A Schur complement for the Ising model in a tilted field on an open chain of four sites

The bonds ⟨ij⟩ are 1–2, 2–3, 3–4. With Pauli matrices, H = Σ J ZᵢZⱼ − Σ h Xᵢ − Σ b Zᵢ. Enclose the lowest eigenvalue E₀ for
  (a) J = −3 on 2–3 and −1 elsewhere; h = 4 on sites 1, 4 and 2 elsewhere; b = 2 on sites 1, 4 and 1 elsewhere
  (b) J = −1; h = 3; b = 1 on sites 1, 4 and 2 elsewhere

Bounds, including intermediate ones, are rounded outwards (lower ones down, upper ones up). Percentages come from the rounded numbers as printed.

(a) No off-diagonal element is positive, so by Perron–Frobenius some ground state is nonnegative and has every symmetry. Up to the site permutation (1 4)(2 3), the amplitudes (with their weights) are ψ₁ on ↑↑↑↑ (1), ψ₂ on ↓↑↑↑ (2), ψ₃ on ↑↓↑↑ (2), ψ₄ on ↓↓↑↑ (2), ψ₅ on ↓↑↓↑ (2), ψ₆ on ↓↑↑↓ (1), ψ₇ on ↑↓↓↑ (1), ψ₈ on ↓↓↓↑ (2), ψ₉ on ↓↓↑↓ (2), ψ₁₀ on ↓↓↓↓ (1). The weight w counts the configurations that share an amplitude. H is symmetric for the squared norm Σ wψ², and ⟨H⟩ = Σ wψ(Hψ)/Σ wψ². On the amplitudes, H acts as
  (Hψ)₁ = −11ψ₁ − 8ψ₂ − 4ψ₃
  (Hψ)₂ = −4ψ₁ − 5ψ₂ − 2ψ₄ − 2ψ₅ − 4ψ₆
  (Hψ)₃ = −2ψ₁ − ψ₃ − 4ψ₄ − 4ψ₅ − 2ψ₇
  (Hψ)₄ = −2ψ₂ − 4ψ₃ + ψ₄ − 2ψ₈ − 4ψ₉
  (Hψ)₅ = −2ψ₂ − 4ψ₃ + 5ψ₅ − 2ψ₈ − 4ψ₉
  (Hψ)₆ = −8ψ₂ + ψ₆ − 4ψ₉
  (Hψ)₇ = −4ψ₃ − 3ψ₇ − 8ψ₈
  (Hψ)₈ = −2ψ₄ − 2ψ₅ − 4ψ₇ − ψ₈ − 4ψ₁₀
  (Hψ)₉ = −4ψ₄ − 4ψ₅ − 2ψ₆ + 7ψ₉ − 2ψ₁₀
  (Hψ)₁₀ = −8ψ₈ − 4ψ₉ + ψ₁₀

Single out ψ₁, which has the lowest diagonal entry. Call its index a, and write Hₐₖ for the coefficient of ψₖ in (Hψ)ₐ. The block Q of the other amplitudes has no positive off-diagonal element. So for any positive vector u, it exceeds the diagonal matrix of the ratios dₖ = (Qu)ₖ/uₖ by a sum of squares. Eliminating those amplitudes then proves H ≥ E, if E is below every dₖ and Σₖ HₐₖHₖₐ/(dₖ − E) ≤ Hₐₐ − E. With u = (1, …, 1) the ratios are −13, −11, −11, −7, −11, −15, −13, −5, −11, and E = −18.32 passes:
  32/(−13 + 18.32) + 8/(−11 + 18.32) ≤ 7.1080 ≤ −11 + 18.32 = 7.32.

With u = (19, 9, 6, 5, 10, 6, 4, 4, 3) the ratios are −157/19, −65/9, −46/3, −73/5, −79/5, −43/3, −31/2, −21/2, −15, and E = −16.03 passes:
  32/(−157/19 + 16.03) + 8/(−65/9 + 16.03) ≤ 5.0284 ≤ −11 + 16.03 = 5.03.

For an upper bound, ψ = (27, 14, 6, 4, 3, 7, 3, 2, 2, 1) has Hψ = (−433, −220, −94, −60, −49, −113, −49, −32, −30, −23) and ⟨H⟩ = (−11691 − 6160 − 1128 − 480 − 294 − 791 − 147 − 128 − 120 − 23)/(729 + 392 + 72 + 32 + 18 + 49 + 9 + 8 + 8 + 1) ≤ −15.9044. Second-order perturbation theory, Hₐₐ − Σₖ HₐₖHₖₐ/(Hₖₖ − Hₐₐ), gives −11 − 16/3 − 4/5 ≈ −17.133, provably too low.

Hence −16.03 ≤ E₀ ≤ −15.9044, a gap of 2.6% of the trial energy's depth below the best unsymmetrized configuration (at −11). Numerically (uncertified) E₀ ≈ −15.9106, so the lower bound has 95% of the slack.

(b) Now
  (Hψ)₁ = −9ψ₁ − 6ψ₂ − 6ψ₃
  (Hψ)₂ = −3ψ₁ − 5ψ₂ − 3ψ₄ − 3ψ₅ − 3ψ₆
  (Hψ)₃ = −3ψ₁ − ψ₃ − 3ψ₄ − 3ψ₅ − 3ψ₇
  (Hψ)₄ = −3ψ₂ − 3ψ₃ − ψ₄ − 3ψ₈ − 3ψ₉
  (Hψ)₅ = −3ψ₂ − 3ψ₃ + 3ψ₅ − 3ψ₈ − 3ψ₉
  (Hψ)₆ = −6ψ₂ − ψ₆ − 6ψ₉
  (Hψ)₇ = −6ψ₃ + 3ψ₇ − 6ψ₈
  (Hψ)₈ = −3ψ₄ − 3ψ₅ − 3ψ₇ + 3ψ₈ − 3ψ₁₀
  (Hψ)₉ = −3ψ₄ − 3ψ₅ − 3ψ₆ + 3ψ₉ − 3ψ₁₀
  (Hψ)₁₀ = −6ψ₈ − 6ψ₉ + 3ψ₁₀

Single out ψ₁. With u = (1, …, 1) the ratios are −14, −10, −13, −9, −13, −9, −9, −9, −9, and E = −17.25 passes:
  18/(−14 + 17.25) + 18/(−10 + 17.25) ≤ 8.0213 ≤ −9 + 17.25 = 8.25.

With u = (15, 10, 8, 6, 9, 5, 4, 5, 4) the ratios are −48/5, −67/10, −55/4, −14, −43/3, −69/5, −57/4, −66/5, −21/2, and E = −14.75 passes:
  18/(−48/5 + 14.75) + 18/(−67/10 + 14.75) ≤ 5.7312 ≤ −9 + 14.75 = 5.75.

For an upper bound, ψ = (19, 11, 7, 5, 4, 6, 3, 2, 3, 2) has Hψ = (−279, −157, −100, −74, −57, −90, −45, −36, −42, −24) and ⟨H⟩ = (−5301 − 3454 − 1400 − 740 − 456 − 540 − 135 − 144 − 252 − 48)/(361 + 242 + 98 + 50 + 32 + 36 + 9 + 8 + 18 + 4) = −6235/429 ≤ −14.5337. Second-order perturbation theory gives −9 − 9/2 − 9/4 = −15.75, provably too low.

Hence −14.75 ≤ E₀ ≤ −14.5337, a gap of 3.9% of the trial energy's depth below the best unsymmetrized configuration (at −9). Numerically E₀ ≈ −14.5451, so the lower bound has 95% of the slack.